Young-diagram inequalities for the SU(4) triangular tube

For each n ∈ ℤ, the sites aₙ, bₙ and cₙ have four states (colours), P swaps two sites, and

H = Σₙ [P(aₙ, aₙ₊₁) + P(bₙ, bₙ₊₁) + P(cₙ, cₙ₊₁) + 2 [P(aₙ, bₙ) + P(bₙ, cₙ) + P(aₙ, cₙ)]].

Bound the ground-state energy per cell, e, in exact rationals.

Bounds and percentage ranges are rounded outwards (lower ends down, upper ends up), but values after ≈ are rounded to the nearest. The gap and percentages come from the printed bounds.

Averaged over n, let x = ⟨P(aₙ, aₙ₊₁) + P(bₙ, bₙ₊₁) + P(cₙ, cₙ₊₁)⟩/3 and y = ⟨P(aₙ, bₙ) + P(aₙ, cₙ) + P(bₙ, cₙ)⟩/3, so that e = 3x + 6y. A block here is two groups of sites, with one coupling inside each and one between them. The sum P(A) of all swaps in a group equals Σ(column − row) over the boxes of its Young diagram, which has at most four rows and is written by row lengths. The swaps across are P(A; B) = P(A ∪ B) − P(A) − P(B), and α⊗β → γ gives the diagrams of A, B and A ∪ B. A block's lowest level, averaged over its images under the lattice's symmetries, is a linear inequality on the means, and a linear program combines these.

Single bonds give x ≥ −1 and y ≥ −1, so e ≥ −3 − 6 = −9. Such blocks of three or four gain nothing without uncoupled pairs.

Blocks of five sites:
- P(a₁, b₂, c₂, a₃; a₂) is least for [211]⊗[1] → [2111], at −5 + 2 = −3, so x + y ≥ −3/2 (the last optimum had −2).
Then e = 3(x + y) + 3y ≥ −9/2 − 3 = −15/2 = −7.5. An optimal point is x = −1/2, y = −1. Such blocks of six gain nothing without uncoupled pairs.

Bring in the uncoupled p = ⟨P(aₙ, bₙ₊₁) + P(aₙ, cₙ₊₁) + P(bₙ, aₙ₊₁) + P(bₙ, cₙ₊₁) + P(cₙ, aₙ₊₁) + P(cₙ, bₙ₊₁)⟩/6, which must cancel in the end:
- 3P(b₁, c₁, a₂; a₁) − P(b₁, c₁, a₂) is least for [111]⊗[1] → [1111], at 3(−6 + 3) − (−3) = −6, tied with [21]⊗[1] → [211] and [3]⊗[1] → [31], so 3x + 5y − 2p ≥ −6.
- P(a₁, b₁, c₁, a₂, b₂, c₂) is least in [2211], at −1 − 2 − 3 + 1 = −5, so x + 2y + 2p ≥ −5/3.
Then e = (3/4)(3x + 5y − 2p) + (3/4)(x + 2y + 2p) + (3/4)y ≥ −9/2 − 5/4 − 3/4 = −13/2 = −6.5. An optimal point is x = −1/6, y = −1, p = 1/4.

All two-group blocks of up to six among seven consecutive sites (ordered a₁, b₁, c₁, a₂, …), with 5 unknowns, stay at −13/2. The uncoupled p was picked with hindsight, by trying subsets of the means in this program's certificate.

From above, take products of antisymmetrized blocks. A swap is −1 inside one, and between blocks its mean is the chance of equal colours. Periods of 1, 2, 3 and 4 cells were searched.
- Single sites, repeated every two cells: give colour 1 to a₁, b₂, colour 2 to b₁, a₂, colour 3 to c₁ and colour 4 to c₂. Then x = 0 and y = 0, so e ≤ 0.
- Pairs, repeated every two cells: antisymmetrize b₁c₁ in colours {1, 2} and b₂c₂ in colours {3, 4}; give colour 1 to a₂ and colour 3 to a₁. Then x = 0 and y = (4×0 − 2×1)/6 = −1/3, so e ≤ −2.
- Up to four sites, repeated every two cells: antisymmetrize a₁b₁c₁ in colours {1, 2, 3} and a₂b₂c₂ in colours {1, 2, 4}. Then x = 2/9 and y = −1, so e ≤ −16/3 ≈ −5.3333.

Numerically, weighted clusters of 8 sites certify e ≥ −6.206 (1 s for the best cluster tried), and a matrix-product state of bond dimension 32 certifies e ≤ −5.774 (29 s). The gap between the rational bounds −13/2 and −16/3 is 1.17, about 15% of the best upper bound's depth below the infinite-temperature energy of 2.25. By the numerical bounds, the rational lower bound's own error is 25 to 63% of that gap.

The matrix-product state has x = −0.003, y = −0.961 and p = 0.201 (uncertified).

With coupling J on the y bonds, e = 3x + 3Jy. Leaving out the uncoupled pairs, the inequalities above give:

J | optimal x, y | e ≥
0 to 1 | −1, −1/2 | −3 − (3/2)J
1 to 4 | −1/2, −1 | −3/2 − 3J